Quantum bond vibrations in triphenylmethyl, C₁₉H₁₅

In a Su–Schrieffer–Heeger model without Coulomb terms, 19 π electrons in all, each of spin ½, move on 19 carbon atoms, bonded along 1–2–3–4–5–6–7–8–9–10–11–12–13–8, 1–6, 7–14–15–16–17–18–19–14. The one-electron matrix h has −t on each of the 21 bonds, and each t is the coordinate of its own untruncated oscillator, with the potential (t − 1)²/κ and the quantum ω. In units of an unstrained bond's hopping, κ = 0.5 and ω = 0.1. Enclose the ground energy E, counted from the free oscillators' zero-point energy.

Bounds are rounded outwards (lower ones down, upper ones up), and both terms of a bond's energy are rounded so as to lower it. The tables' gaps come from the printed numbers.

At t = 1, det(x + h) = x(x − 1)⁵(x + 1)⁵(x − 2)²(x + 2)²(x⁴ − 8x² + 13). The occupied Hückel levels are −2.394, −2.000, −2.000, −1.506, −1.000, −1.000, −1.000, −1.000, −1.000, 0, the last singly, which give −25.800. A Lewis structure that doubles 2–3, 4–5, 6–7, 8–13, 9–10, 11–12, 14–19, 15–16, 17–18, at t = 1.5, gives E ≤ −9·2.5 = −22.5.

At any geometry the electrons' energy is at least −tr|X|, with X = h − μ, and tr|X| ≤ tr(A + XA⁻¹X)/2 for every matrix A > 0. That is quadratic in the t's, so H lies above a set of softened harmonic oscillators. For μ = 0 and a diagonal A, each atom adds −A/2. A bond gains −ct², with c the mean of 1/A on its two atoms, and its ground energy is −c/(1 − κc) + (ω/2)(√(1 − κc) − 1).
A = 2, as in McClelland's bound, gives E ≥ −19·1 − 21(0.6667 + 0.0067) = −33.1414. Better, take A = 1.9 on the 15 atoms with two bonds and 2.3 on the four atoms with three bonds:
twelve bonds of type 2–2: c = 10/19, 1 − κc = 14/19, energy −0.7143 − 0.0071
six bonds of type 2–3: c = 210/437, 1 − κc = 332/437, energy −0.6326 − 0.0065
three bonds of type 3–3: c = 10/23, 1 − κc = 18/23, energy −0.5556 − 0.0058
So E ≥ −(15·1.9 + 4·2.3)/2 − 12·0.7214 − 6·0.6391 − 3·0.5614 = −33.0256.

From above, relaxing the bonds to t = 1 + κp, with p the bond order, moves the levels to −3.06, −2.64, −2.64, −1.96, −1.35, −1.35, −1.35, −1.29, −1.29, 0, at an elastic cost of 4.021. From the unrounded levels, that determinant gives E ≤ −29.820, and mixing in states with one phonon and one electron–hole pair gives E ≤ −29.873 (20 ms). The tables give upper minus lower bound relative to the upper bound's gain over Hückel, here 4.073. The choice A = |X|, with μ at the Fermi level, makes the inequality exact at one geometry, but here μ lies on the half-filled level, so |X| is singular. The first two rows are worked above, and the last bound is a separate certificate with a full matrix A.
A | E ≥ | gap
a number | −33.1414 | 80%
by number of bonds | −33.0256 | 77%
optimized (5 ms) | −30.180 | 7.5%

The optimized A leaves frequencies of 0.50 to 0.88 times ω. Against the determinant it loses 0.360, 31% of that in the potential's minimum and 69% in zero-point energy, while the phonon admixture gains 0.053. Uncertified:
bonds | relaxed t | mean t in the lower bound
1–2, 4–5, 9–10, 12–13, 15–16, 18–19 | 1.35 | 1.34
1–6, 5–6, 8–9, 8–13, 14–15, 14–19 | 1.29 | 1.29
2–3, 3–4, 10–11, 11–12, 16–17, 17–18 | 1.32 | 1.32
6–7, 7–8, 7–14 | 1.23 | 1.23

one change | range of relaxed t | E ≥, optimized A | E ≤ | gap
ω = 0.03 | as above | −29.992 | −29.836 | 3.9%
ω = 0.3 | as above | −30.625 | −29.965 | 16%
ω = 0.5 | as above | −31.026 | −30.041 | 23%
ω = 1 | as above | −31.950 | −30.191 | 40%
κ = 0.1 | 1.05 to 1.07 | −26.721 | −26.617 | 13%
κ = 0.2 | 1.09 to 1.14 | −27.595 | −27.432 | 10%
κ = 0.3 | 1.14 to 1.21 | −28.461 | −28.247 | 8.7%
κ = 1.2 | 1.55 to 1.84 | −36.144 | −35.548 | 6.1%
κ = 1.5 | 1.68 to 2.05 | −38.698 | −37.976 | 5.9%